Ground-state bootstrap of a pair of double wells

On the whole of ℝ², with ħ = 1, H = ½(p_x² + p_y²) + V and
  V = −(x² + y²) + 0.25(x⁴ + y⁴) + 0.1(x − y)⁴.
Bound the ground energy E₀ on both sides.

Bounds, including derived ones, are rounded outwards (lower ones down, upper ones up). Widths and growth factors come from the printed numbers, and keep two significant digits.

Expanded, V = 0.35x⁴ − 0.4x³y + 0.6x²y² − 0.4xy³ + 0.35y⁴ − x² − y². The ground state is invariant under (x, y) → (−x, −y) and (x, y) → (y, x). The partial derivatives of V are
  V_x = 1.4x³ − 1.2x²y + 1.2xy² − 0.4y³ − 2x
  V_y = −0.4x³ + 1.2x²y − 1.2xy² + 1.4y³ − 2y
Stationarity, ⟨[H, O]⟩ = 0, gives
  O = xp_x: ⟨p_x²⟩ = 1.4⟨x⁴⟩ − 1.2⟨x³y⟩ + 1.2⟨x²y²⟩ − 0.4⟨xy³⟩ − 2⟨x²⟩
So E₀ = ⟨ε⟩, with ε = 1.05x⁴ − 1.2x³y + 1.8x²y² − 1.2xy³ + 1.05y⁴ − 2x² − 2y².

Every state has ⟨O†O⟩ ≥ 0, and the ground state also has ⟨O†[H, O]⟩ ≥ 0, as O cannot lower its energy. For O = ∂_x + W, with a polynomial W, these are ⟨P⟩ ≥ 0 and ⟨N⟩ ≥ 0, where
  P = xV_x + W² − W_x, N = ½V_xx − 2WV_x + 0.5|∇W|², and likewise in the other variables.

From below:
  O = ∂_x + 0.8x − 0.7y: P₁ = 1.4x⁴ − 1.2x³y + 1.2x²y² − 0.4xy³ − 1.36x² − 1.12xy + 0.49y² − 0.8
  O = ∂_y − 0.7x + 0.8y: P₂ = −0.4x³y + 1.2x²y² − 1.2xy³ + 1.4y⁴ + 0.49x² − 1.12xy − 1.36y² − 0.8
  ε − 0.5P₁ − 0.5P₂ = 0.35x⁴ − 0.4x³y + 0.6x²y² − 0.4xy³ + 0.35y⁴ − 1.565x² + 1.12xy − 1.565y² + 0.8
This equals −1.4 + vᵀGv, where the positive pivots of G's Gaussian elimination show that it is a sum of squares:
  v = (y², xy, x², 1), G = [0.35, −0.2, 0.22, −0.7825; −0.2, 0.16, −0.2, 0.56; 0.22, −0.2, 0.35, −0.7825; −0.7825, 0.56, −0.7825, 2.2], pivots ≈ 0.35, 0.046, 0.091, 0.046
Hence E₀ ≥ −1.4.

From above:
  O = ∂_x + 1.7x − 0.1y: N₃ = −4.76x⁴ + 4.36x³y − 4.32x²y² + 1.6xy³ − 0.08y⁴ + 8.9x² − 1.6xy + 0.6y² + 0.45
  O = ∂_y − 0.1x + 1.7y: N₄ = −0.08x⁴ + 1.6x³y − 4.32x²y² + 4.36xy³ − 4.76y⁴ + 0.6x² − 1.6xy + 8.9y² + 0.45
  −ε − 0.24N₃ − 0.24N₄ = 0.1116x⁴ − 0.2304x³y + 0.2736x²y² − 0.2304xy³ + 0.1116y⁴ − 0.28x² + 0.768xy − 0.28y² − 0.216
This equals −0.7 + vᵀGv:
  v = (y², xy, x², 1), G = [0.1116, −0.1152, −0.02, −0.14; −0.1152, 0.3136, −0.1152, 0.384; −0.02, −0.1152, 0.1116, −0.14; −0.14, 0.384, −0.14, 0.484], pivots ≈ 0.11, 0.19, 0.013, 0.013
Hence E₀ ≤ 0.7.

Give weight 1 to x and y and weight 2 to each momentum. Both conditions, for all O up to a total weight, and stationarity, for products of two such O, form a semidefinite program in the moments. Its least and greatest ⟨H⟩ bound E₀, and its duals are checked exactly. The width between the bounds is relative to the zero-point energy, E₀ − min V ≈ 1.70.

constraints | free moments | lower | upper | width | seconds
⟨V⟩ with position moments only | 5 | −2.0001 | none | — | 0.03
weight 2, without ⟨O†[H, O]⟩ ≥ 0 | 5 | −1.24 | none | — | 0.03
weight 2 (8 operators) | 5 | −1.24 | 0.40 | 0.96 | 0.06
weight 3 (16 operators) | 10 | −0.357 | 0.05 | 0.24 | 0.09
weight 4 (30 operators) | 16 | −0.2991 | −0.213 | 0.051 | 0.2
weight 5 (50 operators) | 25 | −0.297195 | −0.2916 | 0.0033 | 0.4
weight 6 (80 operators) | 35 | −0.29714869 | −0.2971409 | 4.6×10⁻⁶ | 1
weight 7 (120 operators) | 49 | −0.29714839 | −0.29714837 | 1.2×10⁻⁸ | 3

Trial states give E₀ ≤ −0.19 (Hartree product) and E₀ ≤ −0.29714838 (44 oscillator states a variable). The bootstrap's upper bound passes the first at weight 4.

With constraints left out at weight 5, each bound's distance from the opposite end of the best interval, [−0.29714839, −0.29714838], grows by the factor in brackets:

restriction | lower | upper
momenta appear in no product | −0.41 (×2400) | 0.16 (×82)
no product of two momenta | −0.2990 (×40) | −0.230 (×12)
⟨O†O⟩ only without momenta | −0.29767 (×11) | −0.245 (×9.4)
⟨O†[H, O]⟩ ≥ 0 only to weight 4, stationarity kept | −0.2991 (×42) | −0.213 (×15)
⟨O†O⟩ only to weight 4 | −0.29749 (×7.3) | −0.250 (×8.5)

The same constraints bound other means. The further columns are uncertified.

mean of | certified at weight 5 | a loose optimum at weight 2, without ⟨O†[H, O]⟩ ≥ 0 | Hartree product state
x² | [1.226, 1.239] | 1.843 | 1.40
xy | [0.896, 0.910] | 1.50 | 1.07
x⁴ | [2.821, 2.858] | 3.551 | 3.33
p_x² | [0.619, 0.631] | 0.40 | 0.80

The loose optimum has ⟨x⁴⟩/⟨x²⟩² = 1.05, while the true ratio is in [1.837, 1.902]. The covariance of x and y is in [0.896, 0.910], so they are correlated. O = x + y − 0.05x³ − 0.08x²y − 0.08xy² − 0.05y³ has zero mean, ⟨O[H, O]⟩ ≤ 0.4505 and ⟨O²⟩ ≥ 2.4928, so E₁ − E₀ ≤ 0.181 (diagonalization gives 0.163).